A conformal image of the disc, of degree 5 and with twofold symmetry

The region is the image of |z| < 1 under f = z + z³/3 + 3z⁵/20. Bound the lowest eigenvalue λ of the continuum −∇² with a hard wall.

Bounds are rounded outwards (lower ones down, upper ones up). Gaps and percentages come from the printed bounds.

Here f′ = 1 + z² + 3z⁴/4. As (1 − z²)f′ = 1 − z⁴/4 − 3z⁶/4 has a positive real part, f is close-to-convex and so one-to-one (Kaplan). Pulled back to the disc, with z = r exp(iθ), the problem is −∇²ψ = λ|f′|²ψ. The area is π(1 + 1/3 + 9/80) ≤ 1.44584π, so with j = 2.4048255…, Faber–Krahn gives λ ≥ j²/1.44584 ≥ 3.999. The trial state 1 − r² gives λ ≤ 1/(1/6 + 1/60 + 3/1120) ≤ 5.376. The torsion function solves −∇²w₁ = |f′|² term by term:

source | term of w₁ | ∫source×w₁/π
1 | (1 − r²)/4 | 289/1920
r⁴ | (1 − r⁶)/36 | 0.02663
9r⁸/16 | 9(1 − r¹⁰)/1600 | 0.00618
2r² × cos 2θ | (r² − r⁴)/6 × cos 2θ | 13/720
3r⁶/2 × cos 2θ | (r² − r⁸)/40 × cos 2θ | 0.00557
3r⁴/2 × cos 4θ | 3(r⁴ − r⁶)/40 × cos 4θ | 3/1600

The last column adds up to m₁ ≤ 0.20884. The disc with the same torsional rigidity πm₁ has a lower level (Kohler-Jobin), so λ ≥ j²/√(8m₁) ≥ 4.4741. Iterate −∇²wₙ₊₁ = |f′|²wₙ exactly, with mₙ = ∫|f′|²wₙ/π and m₀ = area/π. Then wₙ has the energy m₂ₙ₋₁/m₂ₙ, an upper bound, and the variance m₂ₙ₋₂/m₂ₙ − (m₂ₙ₋₁/m₂ₙ)². From below, Payne–Rayner's (∫ψ)² ≥ (4π/λ)∫ψ² gives λ²ⁿ⁺¹ ≥ 4/m₂ₙ, and Temple can use λ₂ ≥ 7.99, twice Faber–Krahn's bound (Krahn–Szegő).

n | m₂ₙ₋₁ | m₂ₙ | variance | Payne–Rayner | Temple | upper | Temple's gap/upper | time so far
1 | 0.2088349 | 0.04013190 | 8.948 | 4.6364 | 1.992 | 5.204 | 62% | 1 ms
2 | 0.007978782 | 0.001597717 | 0.18 | 4.7831 | 4.933 | 4.994 | 1.2% | 6 ms
3 | 0.0003205553 | 6.435193×10⁻⁵ | 0.0146 | 4.8393 | 4.9764 | 4.9813 | 0.098% | 20 ms

The best mixtures of the first two, three and four iterates put λ in [4.950, 4.985], [4.97924, 4.97992] and [4.979871, 4.979874]. Against the last upper bound, Faber–Krahn is 20% too low, and Kohler-Jobin 10%.